How low can the lattice energy of rigid-ion GdScO₃ be, over all crystal structures?

Ions are modelled as classical hard spheres with central point charges: Gd³⁺ of radius 1 Å, Sc³⁺ of radius 0.75 Å and O²⁻ of radius 1.4 Å. Two ions that don't overlap have the energy Z_i Z_j/r, with r in Å, so the unit is e²/(4πε₀ Å), about 14.4 eV. The radii only define a model, which needn't reproduce a real compound. Bound E₀, the infimum of the Ewald energy per formula unit over all periodic arrangements with the composition GdScO₃, at any density and with any cell.

Bounds are rounded outwards (lower ones down, upper ones up), and the separate crystals' energies up. Gaps come from the printed bounds, as does the final percentage saved, which is rounded up.

Onsager spreads each charge over its ion's surface. By Newton's theorem no pair energy changes, and the total with the self-energies Z²/(2R) is a nonnegative field energy. So E₀ ≥ −(9/1 + 9/0.75 + 12/1.4)/2 ≈ −(9 + 12 + 8.5714)/2 ≥ −14.79. Shells of like sign may overlap, since that only lowers their repulsion. So the cations' shells can grow by δ if the anions' shrink by δ. The best δ solves 9/(1 + δ)² + 9/(0.75 + δ)² = 12/(1.4 − δ)², and δ = 0.39 gives E₀ ≥ −(9/1.39 + 9/1.14 + 12/1.01)/2 ≈ −(6.4748 + 7.8947 + 11.8812)/2 ≥ −13.13.

The contact distances are Gd–Gd 2, Gd–Sc 1.75, Gd–O 2.4, Sc–Sc 1.5, Sc–O 2.15, O–O 2.8, and the radius ratios are 0.71 and 0.54. Each structure type (or its antitype) below has its free parameters tuned within a range and is shrunk until ions touch. Only the nearest shells are listed.
type | O around Gd | O around Sc | touching, to 0.5% | volume (Å³) | E, at most
ilmenite (c/a = 2.81) | 6 at 2.40, 3 at 3.64 | 6 at 2.15, 3 at 3.93 | Gd–O, Sc–O, O–O | 72.3 | −11.007
tilted perovskite (c/a = 2.3) | 3 at 2.40, 6 at 2.92 | 6 at 2.15, 6 at 4.19 | Gd–O, Sc–O | 70.7 | −10.811
cubic perovskite | 12 at 3.04, 24 at 5.27 | 6 at 2.15, 24 at 4.81 | Sc–O | 79.5 | −10.361
BaNiO₃ (c/a = 1) | 6 at 2.81, 6 at 3.25 | 6 at 2.15, 18 at 4.52 | Sc–O, O–O | 77.0 | −10.137
The first is R-3 (hexagonal axes) with a = 5.626 and c/a = 2.814, Gd at (0, 0, 0.355), Sc at (0, 0, 0.156), O at (0.307, 0.035, 0.244). Separate crystals, (1/2) Gd₂O₃ (corundum type, −10.427 each) + (1/2) Sc₂O₃ (corundum type, −11.621 each), give −11.024, which is lower.
The ilmenite type lies 2.123 above the better smearing bound. No shells overlap in it, so all of that is field energy.

More generally, replace each pair energy by a smooth h_ij(r) that is no larger beyond contact. If the matrix of Fourier transforms ĥ_ij(k) is positive semidefinite, the sum of h over all pairs and self-pairs is a sum of squares over k, so E₀ ≥ −[h_GdGd(0) + h_ScSc(0) + 3h_OO(0)]/2. A semidefinite program takes h_ij as a Gaussian-smoothed pair energy plus a polynomial in r² times a Gaussian, and interval arithmetic verifies it. Its dual is the relaxed optimum, a set of neighbour shells (uncertified, and counted only above 0.02 neighbours) that no crystal need have. Gaps are relative to the best lattice energy found.
method | O touching Gd | O touching Sc | h_GdGd(0), h_ScSc(0), h_OO(0) | lower bound | gap | seconds (per Gaussian width)
ionic radii | – | – | 9.000, 12.000, 2.857 | −14.79 | 34% | –
shifted radii | – | – | 6.475, 7.895, 3.960 | −13.13 | 19% | –
degree 3 | 7.96 | 11.1 | 5.734, 6.995, 3.760 | −12.005 | 8.9% | 1.3
degree 7 | 7.8 | 8.93 | 5.291, 6.263, 3.919 | −11.656 | 5.7% | 1.6
degree 15 | 7.85 | 8.69 | 5.288, 6.239, 3.908 | −11.626 | 5.5% | 2.8
degree 23 | 7.84 | 8.69 | 5.2885, 6.2402, 3.9072 | −11.626 | 5.5% | 5.1
So −11.626 ≤ E₀ ≤ −11.024.

nearest shells | relaxed optimum | ilmenite type
Gd around Gd | 4.06 at 3.62, 3.25 at 5.09 | 3 at 3.32, 1 at 4.59
Sc around Gd | 7.09 at 3.35, 2.35 at 4.80 | 1 at 3.15, 3 at 3.88
O around Gd | 7.84 at 2.40, 6.87 at 4.02 | 6 at 2.40, 3 at 3.64
Sc around Sc | 6.37 at 3.08, 4.4 at 4.51 | 3 at 3.27, 1 at 4.94
O around Sc | 8.69 at 2.15, 8.17 at 3.72 | 6 at 2.15, 3 at 3.93
O around O | 10.7 at 2.80, 16.7 at 4.31 | 1 at 2.80, 2 at 2.84
Without the hard cores between like charges, the bound falls to −11.726, and the optimum has O–O pairs at 2.67.

So forming GdScO₃ from the separate crystals above can save at most 5.5% of their lattice energy.